A strict-correlation bound on the ground state of two electrons hopping on 8 sites of a honeycomb lattice

A finite lattice model has two spin-polarized electrons, at most one per site. Along two unit vectors at 60°, the sites are A (3,0), B (3,1), C (1,2), D (2,2), E (0,3), F (2,3), G (1,4), H (1,5):

     A
      B
   C D
  E   F
     G
      H

The softened Coulomb pair energy 180/(r + 1) is rounded to w = 90, 66, 60, 49, 45, 40, 34 at squared distances r² = 1, 3, 4, 7, 9, 12, 19. An attraction −w to each of F and G (−130 on the site itself) gives the rounded site energies v = A −89, B −115, C −126, D −156, E −126, F −220, G −220, H −156. With n_i counting the particles on site i, the Hamiltonian is Ĥ = T + Σ v_i n_i + W, where W is the total repulsion and T hops with amplitude −t = −20 along the bonds AB, BD, CD, CE, DF, FG, GH. E₀ is its lowest eigenvalue.

Bounds are rounded outwards (lower ones down, upper ones up). Gaps come from the printed numbers.

The pair energies are
   B  C  D  E  F  G  H
A 90 60 66 45 49 40 34
B    66 90 49 66 49 40
C       90 90 66 60 45
D          66 90 66 49
E             60 66 49
F                90 66
G                   90

Upper bounds. Without hopping, the best configuration (list of occupied sites) is FG, with repulsion 90 and site energy −440, so E₀ ≤ −350. A trial vector from diagonalizing 28 states gives E₀ ≤ −370.359, with ⟨n⟩ = A 0.001, B 0.02, C 0.03, D 0.24, E 0.003, F 0.72, G 0.83, H 0.15 (rounding makes them total 1.99). Gaps are relative to the 20.359 that hopping gains.

Lower bounds. For any potential u, Ĥ = (T + Σ (v_i + u_i) n_i) + (W − Σ u_i n_i). The first part describes free fermions, and is at least the sum of its lowest filled levels, which are rounded down here. The second is classical, and is at least its minimum over the 28 configurations.
1. Take u = 0. The filled levels sum to −244.693 − 208.460 = −453.153. The classical minimum is 34, at AH. So E₀ ≥ −419.153 (gap 240%).
2. Take u = −v, which leaves bare hopping. The filled levels sum to −40.571 − 26.427 = −66.998. The classical minimum is 90 − 440 = −350, at FG. So E₀ ≥ −416.998 (gap 229%).
3. Take the mean field of the trial occupations, Σ_{j≠i} w_ij ⟨n_j⟩, rounded and shifted: u = (0, 25, 34, 39, 32, 17, 4, 43). The filled levels sum to −233.938 − 193.973 = −427.911. The classical minimum is 49 − 82 = −33, at DH. So E₀ ≥ −460.911 (gap 445%).
4. Maximize over u, which is Kohn–Sham theory with the strictly correlated functional, and round: u = (0, 9, 20, 26, 14, 50, 44, 20). The filled levels sum to −199.640 − 167.808 = −367.448. The classical minimum is 40 − 44 = −4, at AG (tied with BG, CF, CG, DG, EF, FG and FH). So E₀ ≥ −371.448 (gap 5.3%).

Before u is rounded, mixtures of the free ground states and of the classical minima share one density, A 0.002, B 0.03, C 0.03, D 0.27, E 0.004, F 0.70, G 0.80, H 0.16 (uncertified). The determinant of the filled levels is itself a trial state, with energy at most −369.9. The gap of 1.089 has two sources: the trial vector lies 0.266 above step 4's sum of levels and 0.823 above its classical minimum. Eight of the vector's likeliest configurations are
configuration | repulsion W | Σu | W − Σu above its minimum | probability
FG | 90 | 94 | 0 | 0.584
DG | 66 | 70 | 0 | 0.198
FH | 66 | 70 | 0 | 0.111
DH | 49 | 46 | 7 | 0.026
CG | 60 | 64 | 0 | 0.020
BG | 49 | 53 | 0 | 0.019
DF | 90 | 76 | 18 | 0.019
GH | 90 | 64 | 30 | 0.0062

Changing the hopping, with u optimized anew and each gap relative to that hopping's gain:
t | E₀ ≥, with u = 0 | E₀ ≥, best u | E₀ ≤ | gap
2 | −406.2 | −350.200312 | −350.200084 | 0.11%
5 | −406.8 | −351.2618 | −351.2531 | 0.69%
20 | −419.2 | −371.448 | −370.359 | 5.3%
50 | −488.9 | −458.14 | −454.23 | 3.8%
200 | −977.9 | −953.96 | −949.30 | 0.78%